Bounds on the magnetization curve of the spin-1/2 Heisenberg antiferromagnet on the hyperhoneycomb lattice, J = (1, 1/3)

Spins 1/2 sit on the infinite hyperhoneycomb lattice (the three-coordinated net (10,3)-b). Its 3D cell has four sites (A1 to A4), and A2(0,1,0) is A2 shifted by (0,1,0) cells. Each cell's six bonds form two symmetry classes:
class 1, J₁ = 1: A1–A4, A2–A3 (making dimers)
class 2, J₂ = 1/3: A1–A2, A1–A2(0,1,0), A3–A4(0,0,−1), A3–A4(1,0,−1) (making chains)
H = Σ J Sᵢ·Sⱼ − h Σ Sᶻᵢ counts each bond once, with ħ = 1. Bound the ground-state energy per site e at every h ≥ 0, and the field h* at which all spins become polarized.

Decimal bounds and ranges are rounded outwards (lower ends down, upper ends up). Gaps come from the rounded bounds.

Let c₁, c₂ be the mean of ⟨S·S⟩ over each class, and m that of ⟨Sᶻ⟩. Then e = (1/2)c₁ + (1/3)c₂ − hm. A piece with total spin T has Tᶻ ≤ T, so any rising line under its levels, plotted against T, is an operator inequality in Tᶻ. Averaged over the piece's symmetry copies, it holds for these means in any state. S₁, S₂, … are a piece's spins as listed, and a sum of spins shares its letter with its quantum number.

The bond A1–A4 has levels −3/4, 1/4 at T = 0, 1, so c₁ ≥ max[−3/4, 2m − 3/4].
The bond A1–A2 likewise gives c₂ ≥ max[−3/4, 2m − 3/4].
(a) On the three-arm star {A1, A2, A4, A2(0,1,0)}, K = S₂+S₃+S₄ and T = S₁+K give S₁·K = (1/2)T(T+1) − (1/2)K(K+1) − 3/8. Its lowest level for each T is −3/4, −5/4, 3/4 at T = 0, 1, 2, and Tᶻ averages to 4m. So
  c₁ + 2c₂ ≥ max[−5/4, 8m − 13/4].

Minimizing e under these, with c₁ ≤ 1/4, c₂ ≤ 1/4 and |m| ≤ 1/2, gives a broken line:
h | optimal c₁, c₂ | optimal m | e ≥
0 to 2/3 | −3/4, −1/4 | 0 | −11/24
2/3 to 5/3 | −5/12, −5/12 | 1/6 | −25/72 − (1/6)h
above 5/3 | 1/4, 1/4 | 1/2 | 5/24 − (1/2)h
As e is concave in h, and its slope is at least −1/2, only the corners need proof, each by a positive combination of the inequalities:
  h = 0: e = (1/3)c₁ + (1/6)(c₁ + 2c₂) ≥ −1/4 − 5/24 = −11/24
  h = 2/3: e = (1/3)(c₁ − 2m) + (1/6)(c₁ + 2c₂) ≥ −1/4 − 5/24 = −11/24
  h = 5/3: e = (1/2)(c₁ − 2m) + (1/3)(c₂ − 2m) ≥ −3/8 − 1/4 = −5/8

Trial states give upper bounds. In the cone state the spins have azimuth 0° at A1, 180° at A2, 0° at A3, 180° at A4 in every cell, and one polar angle θ. So e ≤ −(5/24) sin²θ + (5/24) cos²θ − (1/2)h cos θ, which is least at cos θ = (3/5)h, up to 1.
State 1 has each class-1 bond at its lowest level with T = Tᶻ = 0: c₁ = −3/4, c₂ = 0 and m = 0, so e ≤ −3/8.
State 2 has all spins up: c₁ = 1/4, c₂ = 1/4 and m = 1/2, so e ≤ 5/24 − (1/2)h.

The pieces are added one at a time below. Gaps are relative to 0.375, the size of the trial energy at h = 0. The last column is what the inequalities allow once e is at most the trial energy, before that is rounded.
h | e ≥ from bonds | with (a) | e ≤ | gap | m over its saturated value
0 | −0.625 | −0.459 | −0.375 (state 1) | 22% | ≤ 0.25
0.25 | −0.625 | −0.459 | −0.375 (state 1) | 22% | ≤ 0.36
0.5 | −0.625 | −0.459 | −0.375 (state 1) | 22% | ≤ 0.43
0.75 | −0.625 | −0.473 | −0.375 (state 1) | 26% | ≤ 0.55
1 | −0.625 | −0.514 | −0.375 (state 1) | 37% | ≤ 0.75
1.25 | −0.625 | −0.556 | −0.442 (cone) | 30% | ≤ 0.88
1.5 | −0.625 | −0.598 | −0.545 (cone) | 14% | 0.21 to 0.95

Above h = 5/3 the lower bound equals the polarized state's energy, so h* ≤ 5/3 < 1.667. The cone is lower than that state up to h = 5/3. So h* = 5/3 exactly.